An off-centre donor in a parabolic well

The confinement has ω_z = 0.1. In effective atomic units and without spin, H = ½p² + 0.005(z − 2)² − 1/r. Enclose E, the lowest level with L_z = m = 1, in the 3D continuum.

Bounds, including intermediate ones, are rounded outwards (lower ones down, upper ones up). Gaps and percentages come from the printed numbers.

Expanded, H = H₀ − 1/r with H₀ = ½p² + 0.005z² − 0.02z + 0.02. Its spectrum in the sector starts at E₀ = 0.5·0.1 = 0.05.

Dropping the harmonic terms leaves the Coulomb level n = 2, so E ≥ −1/8. Giving 0.48p² to the attraction puts its level n = 2 at −0.125/0.96. Then H₀ − 0.48p² starts at 0.05·√0.04 ≥ 0.0100. Together, E ≥ −0.1203. From above, the trial function r e^(−λr) with nℓ = 2p has ⟨H⟩ = 0.5λ² − 0.5λ + 0.02 + 0.0075/λ², and λ = 0.58 gives E ≤ −0.0795.

To prove E ≥ ε, show that H − ε has no negative eigenvalue. For a share t of the kinetic energy, write H − ε = [t(p² + λ²)/2 − 1/r] + W. The bracket is diagonal in the Sturmians, which are Coulomb functions with the common exponent λ and ⟨1/r⟩ = 1. Its entries are tλn − 1, with n = radial nodes + ℓ + 1, so only the first few are negative. If W ≥ 0, then W ≥ WP(PWP)⁻¹PW for any projector P (Aronszajn), and with P on a few Sturmians that leaves a finite matrix. For one function φ, with w = ⟨s, Wφ⟩ on each Sturmian s, the determinant changes sign, so that one negative eigenvalue is lifted, if ⟨φ, Wφ⟩ + Σw²/(tλn − 1) < 0. Sturmians left out of a table have w = 0.

Take t = 0.72, λ = 0.6 and ε = −0.105. Then H₀ − 0.36p² starts at 0.05·√0.28 ≥ 0.026457. That is at least ε + tλ²/2 = 0.0246, so W ≥ 0. For the single Sturmian φ with nℓ = 2p,
  Wφ = [0.336/r − 0.055 + 0.005z² − 0.02z]φ.
The table has each operator's element between s and φ at λ = 1. By scaling, w is their sum with the weights −0.055/0.6 ≈ −0.091667, 0.005/0.6³ ≈ 0.023148 and −0.02/0.6² ≈ −0.055556, plus 0.336 for s = φ.
s (nℓ) | overlap | z² | z | w | tλn − 1 | w²/(tλn − 1)
2p | 2 | 3 | 0 | 0.2221 | −0.136 | −0.3627
3p | −1 | −9/2 | 0 | −0.01250 | 0.296 | 5.3e-4
3d | 0 | 0 | 3 | −0.1667 | 0.296 | 0.09388
4p | 0 | 9√10/10 | 0 | 0.06588 | 0.728 | 0.005962
4d | 0 | 0 | −√6/2 | 0.06804 | 0.728 | 0.006359
4f | 0 | 8√15/5 | 0 | 0.1434 | 0.728 | 0.02825
5p | 0 | −3√5/10 | 0 | −0.01553 | 1.16 | 2.1e-4
5f | 0 | −2√30/5 | 0 | −0.05071 | 1.16 | 0.0022
The last column and ⟨φ, Wφ⟩ = 0.2221 add up to −0.0032 < 0. That lifts the bracket's only negative entry, so E ≥ −0.105.

A mixture φ = Σ c·s does better, at t = 0.68, λ = 0.6 and ε = −0.097. Then H₀ − 0.34p² starts at 0.05·√0.32 ≥ 0.028284. That covers ε + tλ²/2 = 0.0254. With ⟨X⟩ for ⟨s, Xφ⟩ at λ = 0.6,
  w = ⟨s, Wφ⟩ = 0.192·n·c − 0.063⟨1⟩ + 0.005⟨z²⟩ − 0.02⟨z⟩.
s (nℓ) | c | ⟨1⟩ | ⟨z²⟩ | ⟨z⟩ | w | tλn − 1 | w²/(tλn − 1)
2p | 6 | 20.00 | 83.33 | 8.333 | 1.294 | −0.184 | −9.100
3p | 0 | −10.00 | −125.0 | −12.50 | 0.2550 | 0.224 | 0.2903
3d | 1 | 5.000 | 83.33 | 50.00 | −0.3224 | 0.224 | 0.4640
4p | 0 | 0 | 79.06 | 7.906 | 0.2372 | 0.632 | 0.08903
4d | 0 | −2.0412 | −102.06 | −20.412 | 0.02654 | 0.632 | 0.0011
4f | 0 | 0 | 172.1 | 17.21 | 0.5163 | 0.632 | 0.4218
5p | 0 | 0 | −18.634 | −1.8634 | −0.05590 | 1.04 | 0.0030
5d | 0 | 0 | 54.55 | 0 | 0.2728 | 1.04 | 0.072
5f | 0 | 0 | −60.86 | −6.086 | −0.1826 | 1.04 | 0.032
5g | 0 | 0 | 74.24 | 0 | 0.3712 | 1.04 | 0.1325
6d | 0 | 0 | −11.136 | 0 | −0.05568 | 1.448 | 0.0021
6g | 0 | 0 | −23.48 | 0 | −0.1174 | 1.448 | 0.0095
Here Σ cw = 7.442 and the last column sums to −7.583. Their total is negative, so E ≥ −0.097.

Now P takes all Sturmians with n ≤ N. The upper bound is Rayleigh–Ritz's in the same shells, with its own λ, and both are checked in interval arithmetic.
N | functions | λ | t | lower | upper | gap/binding | seconds, given λ
2 | 1 | 0.65 | 0.63 | −0.105 | −0.079 | 0.18 | 0.03
3 | 3 | 0.55 | 0.78 | −0.0959 | −0.0903 | 0.039 | 0.03
4 | 6 | 0.5 | 0.88 | −0.09423 | −0.0920 | 0.016 | 0.03
6 | 15 | 0.6 | 0.67 | −0.093524 | −0.09331 | 0.0015 | 0.02
8 | 28 | 0.6 | 0.67 | −0.093451 | −0.093424 | 1.9e-4 | 0.02
11 | 55 | 0.8 | 0.41 | −0.09343670 | −0.09343607 | 4.4e-6 | 0.03
15 | 105 | 1 | 0.27 | −0.093436283 | −0.093436259 | 1.7e-7 | 0.05
The binding energy obeys 0.143436259 ≤ E₀ − E ≤ 0.143436283, and relative gaps use its lower end. The earlier lower bounds fall short of the best upper one by 22% (free atom), 19% (shared kinetic energy), 8.1% (one-function projection) and 2.5% (mixture). For a host like GaN (mass 0.22, permittivity 9.5) the energy unit is 66.3 meV, so this level lies about 9.51 meV below E₀.

Perturbation theory from −1/8 adds 0.05 at first order, and −0.01056 (ℓ = 1), −0.0312 (ℓ = 2) and −0.01664 (ℓ = 3) at second order. Its total, −0.1334, is below the best lower bound by 28% of the binding energy.

Keeping only the lowest angular momenta, at N = 8 and the same λ, with t searched afresh:
max ℓ | its weight in ψ at N = 15 (uncertified) | lower | upper
1 | 0.9305 | −0.1001 | −0.080
2 | 0.0574 | −0.0946 | −0.0911
3 | 0.0084 | −0.09394 | −0.0923
4 | 0.0033 | −0.093493 | −0.09330
5 | 1.6e-4 | −0.093487 | −0.093338

The best Ritz function's moments (uncertified), with the first trial's in brackets, are ⟨1/r⟩ ≈ 0.260 (0.290), ⟨x² + y²⟩ ≈ 22.5 (17.8), ⟨z²⟩ ≈ 4.49 (4.46) and ⟨z⟩ ≈ 0.948 (0).

Other levels, bounded the same way:
sector | level | lower | upper | level − E ≥ | ≤
m = 0 | 1 | −0.47595 | −0.47593 | −0.38252 | −0.38249
m = 2 | 1 | −0.01751 | −0.01750 | 0.07592 | 0.07594

Varying the offset, which leaves E₀ the same:
offset | binding at least | at most
0.2 | 0.15417 | 0.15419
1.2 | 0.15030 | 0.15031
2 | 0.14343 | 0.14344
2.6 | 0.13634 | 0.13635